Inner projections for two electrons on a ring, with screened Coulomb repulsion

Two spin-polarized electrons on a ring have H = ½(p₁² + p₂²) + V, with V = 2/(0.25r + r³) along the chord r, for unit radius. E is the lowest level with total angular momentum 1.

Bounds are rounded outwards (lower ones down, upper ones up). Gaps come from the printed numbers.

Write the state as f(r) times the free state with momenta 0 and 1. On f, H = 1/2 + K + V, and means ⟨…⟩ have the weight r²/(4 − r²)^(1/2) on [0, 2]. Here Krᵏ = ¼k(k + 2) rᵏ − k(k + 1) rᵏ⁻², so Kr = −2/r + (3/4)r and Kr² = −6 + 2r². Its levels are 0, 2, 6, … ⟨Krᵏ⟩ = 0 and ⟨r⟩ = μ = (16/3)/π ≈ 1.697653 give ⟨r⁻¹⟩ = (3/8)μ, ⟨r²⟩ = 3, ⟨r³⟩ = (16/5)μ, ⟨r⁴⟩ = 10, ⟨r⁵⟩ = (384/35)μ, ⟨r⁶⟩ = 35 and ⟨r⁷⟩ = (4096/105)μ.

Schwarz's inequality gives V ≥ |g⟩⟨g|/⟨g²/V⟩ for any g. Choosing g = (K − ε)f makes this weaker repulsion solvable: it lifts as many of K's levels above ε as the quadratic form G = ⟨fg⟩ + ⟨g²/V⟩ has negative directions. Try f = 1 + 4r, with Kf = −8/r + 3r and 1/V = (0.25r + r³)/2:
⟨f²⟩ = ⟨1 + 8r + 16r²⟩ = 1 + 8μ + 48 = 49 + 8μ
⟨f Kf⟩ = ⟨−8/r − 32 + 3r + 12r²⟩ = −3μ − 32 + 3μ + 36 = 4
⟨(0.25r + r³)f²⟩ = ⟨(1/4)r + 2r² + 5r³ + 8r⁴ + 16r⁵⟩ = (1/4)μ + 6 + 16μ + 80 + (6144/35)μ = 86 + (26851/140)μ
⟨(0.25r + r³)f Kf⟩ = ⟨−2 − 8r − (29/4)r² − 29r³ + 3r⁴ + 12r⁵⟩ = 25/4 + (216/7)μ
⟨(0.25r + r³)(Kf)²⟩ = ⟨16/r + 52r − (183/4)r³ + 9r⁵⟩ = 6μ + 52μ − (732/5)μ + (3456/35)μ = (362/35)μ.
So G ≈ 12.779 − 121.22ε + 205.80ε², negative from 0.138 to 0.451. Hence E − 1/2 ≥ 0.451.

At ε = 0.453, one level must be lifted:
f = 1 − 28r + 1.8r²
g = 56/r − 11.253 − 8.316r + 2.7846r²
⟨fg⟩ ≈ ⟨56/r − 1579.253 + 407.568r + 215.3772r² − 92.9376r³ + 5.01228r⁴⟩ ≈ −660.3214
⟨g²/V⟩ ≈ ⟨392/r − 157.542 + 1467.4048r − 567.78861r² − 401.57029r³ + 243.72836r⁴ + 4.2120738r⁵ − 23.156734r⁶ + 3.8769986r⁷⟩ ≈ 660.2682.
G ≈ −0.0532 < 0, so E − 1/2 ≥ 0.453. Bazley's projection on 1, 2, 4, 8 and 16 of K's eigenfunctions gives 0.341, 0.427, 0.4507, 0.45315 and 0.453288.

Building f from the first n of 1, r, r², …, with Rayleigh–Ritz in the same, encloses E − 1/2. Gaps are relative to V's shift of this level, about 0.453.
n | lower | upper | gap | time
2 | 0.4517 | 0.4536 | 0.42% | 10 ms
3 | 0.45303 | 0.45344 | 0.091% | 10 ms
4 | 0.45313 | 0.45335 | 0.049% | 10 ms
6 | 0.4533059 | 0.4533092 | 0.00073% | 30 ms
8 | 0.45330880 | 0.45330906 | 5.7×10⁻⁵% | 40 ms
12 | 0.45330903761 | 0.45330903792 | 6.8×10⁻⁸% | 80 ms
So 0.95330903761 ≤ E ≤ 0.95330903792.